Ground-state positivity for a compass model on a graph of five sites and five bonds

Each site has a spin ½ with Pauli matrices X, Y, Z, and a string is a product of these. Without a trial state, bound ⟨O⟩ from below in every ground state, for
  (a) H = 2X₁X₂ + Y₂Y₃ + 3Z₂Z₄ + Z₃Z₄ + 2X₄X₅
    O = −X₁X₂
  (b) H = Z₁Z₂ + X₂X₃ + Y₂Y₄ + Z₃Z₄ + X₄X₅
    O = −X₄X₅
  (c) H = X₁X₂ + X₂X₃ + Z₂Z₄ + Y₃Y₄ + X₄X₅
    O = −Y₃Y₄
  (d) H = −X₁X₂ − Y₂Y₃ − Z₂Z₄ − X₃X₄ − Y₄Y₅
    O = Z₂Z₄

Lower bounds are rounded down. Percentages come from the rounded numbers as printed.

(a) No operator A can lower a ground state's energy E₀, so ⟨A†[H, A]⟩ = ⟨A†(H − E₀)A⟩ ≥ 0. Write Re for the Hermitian part. Squares have nonnegative means in any state. Take
  A₁ = 2Z₁ + iY₁X₂
    [H, A₁] = −8iY₁X₂ − 4Z₁ + 2Y₁Z₂Y₃ − 6Y₁Y₂Z₄
    Re(A₁†[H, A₁]) = −16 − 20X₁X₂ − 2Y₂Y₃ − 6Z₂Z₄
  A₂ = 2 + 4X₁X₂ + iX₁Z₂Y₃ − 3iX₁Y₂Z₄
    A₂†A₂ = 30 + 16X₁X₂ + 8Y₂Y₃ + 24Z₂Z₄
Let W = 4Re(A₁†[H, A₁]) + A₂†A₂, and compare it with O term by term:
operator | coefficient in W | in 64·O
X₁X₂ | 4·(−20) + 16 = −64 | −64
Y₂Y₃ | 4·(−2) + 8 = 0 | 0
Z₂Z₄ | 4·(−6) + 24 = 0 | 0
1 | 4·(−16) + 30 = −34 | 0
So 64·O = W + 34. As ⟨W⟩ ≥ 0, ⟨O⟩ ≥ 17/32 ≥ 0.5312.

Numerically (uncertified) the least mean is 0.613, of which the bound proves 87%.

(b) Take
  A₁ = 7Z₅ + 4iX₄Y₅
    [H, A₁] = 8Y₂Z₄Y₅ − 8Z₃Y₄Y₅ − 14iX₄Y₅ − 8Z₅
    Re(A₁†[H, A₁]) = −112 − 32Y₂Y₄ − 32Z₃Z₄ − 130X₄X₅
  A₂ = 5 + 8X₄X₅ + 4iY₂Z₄X₅ − 4iZ₃Y₄X₅
    A₂†A₂ = 121 + 80X₄X₅ + 64Y₂Y₄ + 64Z₃Z₄
Let W = 2Re(A₁†[H, A₁]) + A₂†A₂:
operator | in W | in 180·O
X₄X₅ | 2·(−130) + 80 = −180 | −180
Y₂Y₄ | 2·(−32) + 64 = 0 | 0
Z₃Z₄ | 2·(−32) + 64 = 0 | 0
1 | 2·(−112) + 121 = −103 | 0
So 180·O = W + 103. Thus ⟨O⟩ ≥ 103/180 ≥ 0.5722.

Numerically the least mean is 0.741, of which the bound proves 77%.

(c) A commutator with H has mean 0 in any eigenstate. Take
  A₁ = 5X₃ + 2iZ₃Y₄
    [H, A₁] = 4X₂Y₃Y₄ + 4Z₂Z₃X₄ − 10iZ₃Y₄ − 4X₃ − 4Z₃Z₄X₅
    Re(A₁†[H, A₁]) = −40 − 8X₂X₃ − 8Z₂Z₄ − 58Y₃Y₄ − 8X₄X₅
  A₂ = 5 + 10Y₃Y₄ − 8iX₂Z₃Y₄ + 4iZ₂Y₃X₄
    A₂†A₂ = 205 + 100Y₃Y₄ + 160X₂X₃ + 80Z₂Z₄
  i[H, X₂Z₃Y₄]/2 = Y₃Y₄ − X₂X₃ − X₂Z₃Z₄X₅, whose mean is 0
  i[H, Y₃Z₄X₅]/2 = −X₂Z₃Z₄X₅ − X₄X₅ + Y₃Y₄, whose mean is 0
Let W = 10Re(A₁†[H, A₁]) + A₂†A₂ + 80(i[H, X₂Z₃Y₄]/2) − 80(i[H, Y₃Z₄X₅]/2):
operator | in W | in 480·O
Y₃Y₄ | 10·(−58) + 100 + 80 − 80 = −480 | −480
X₂X₃ | 10·(−8) + 160 + 80·(−1) = 0 | 0
Z₂Z₄ | 10·(−8) + 80 = 0 | 0
X₄X₅ | 10·(−8) − 80·(−1) = 0 | 0
X₂Z₃Z₄X₅ | 80·(−1) − 80·(−1) = 0 | 0
1 | 10·(−40) + 205 = −195 | 0
So 480·O = W + 195. Thus ⟨O⟩ ≥ 13/32 ≥ 0.4062.

Numerically the least mean is 0.427, of which the bound proves 95%.

(d) Take
  A₁ = 7Y₂ − 3iX₂Z₄ + 5iX₁Z₂
    [H, A₁] = −14iX₁Z₂ − 16Y₂ + 6Z₂Y₃Z₄ + 10X₁X₂Y₃ + 14iX₂Z₄ + 6X₂X₃Y₄ − 6X₂X₄Y₅
    Re(A₁†[H, A₁]) = −224 + 178X₁X₂ + 68Y₂Y₃ + 146Z₂Z₄ + 18X₃X₄ + 18Y₄Y₅ + 30X₁Y₂X₃Y₄ − 30X₁Y₂X₄Y₅
  A₂ = 6 + 3Z₂Z₄ − 7X₁X₂ − 3Y₂Y₃ − 4iZ₂X₃Y₄ + 4iZ₂X₄Y₅
    A₂†A₂ = 135 + 36Z₂Z₄ − 84X₁X₂ − 36Y₂Y₃ − 24X₃X₄ − 24Y₄Y₅ + 56X₁Y₂X₃Y₄ − 56X₁Y₂X₄Y₅ + 24X₂Y₃X₄Y₅
  i[H, X₁Y₂Z₄]/2 = Z₂Z₄ − X₁X₂ − X₁Y₂X₃Y₄ + X₁Y₂X₄Y₅, whose mean is 0
  i[H, X₂Y₃Z₄]/2 = −Z₂Z₄ + Y₂Y₃ + X₂Y₃X₄Y₅, whose mean is 0
  i[H, Z₂X₃Y₄]/2 = −X₁Y₂X₃Y₄ − X₃X₄ + Z₂Z₄, whose mean is 0
  i[H, Z₂X₄Y₅]/2 = −X₁Y₂X₄Y₅ + X₂Y₃X₄Y₅ + Y₄Y₅ − Z₂Z₄, whose mean is 0
Let W = Re(A₁†[H, A₁]) + A₂†A₂ + 93(i[H, X₁Y₂Z₄]/2) − 31(i[H, X₂Y₃Z₄]/2) − 7(i[H, Z₂X₃Y₄]/2) + 7(i[H, Z₂X₄Y₅]/2):
operator | in W | in 292·O
Z₂Z₄ | 146 + 36 + 93 − 31·(−1) − 7 + 7·(−1) = 292 | 292
X₁X₂ | 178 − 84 + 93·(−1) = 1 | 0
Y₂Y₃ | 68 − 36 − 31 = 1 | 0
X₃X₄ | 18 − 24 − 7·(−1) = 1 | 0
Y₄Y₅ | 18 − 24 + 7 = 1 | 0
X₁Y₂X₃Y₄ | 30 + 56 + 93·(−1) − 7·(−1) = 0 | 0
X₁Y₂X₄Y₅ | −30 − 56 + 93 + 7·(−1) = 0 | 0
X₂Y₃X₄Y₅ | 24 − 31 + 7 = 0 | 0
1 | −224 + 135 = −89 | 0
So 292·O = W + 89 − X₁X₂ − Y₂Y₃ − X₃X₄ − Y₄Y₅. As ⟨W⟩ ≥ 0 and no string's mean exceeds 1 in size, ⟨O⟩ ≥ (89 − 1 − 1 − 1 − 1)/292 = 85/292 ≥ 0.2910.

Numerically the least mean is 0.344, of which the bound proves 85%.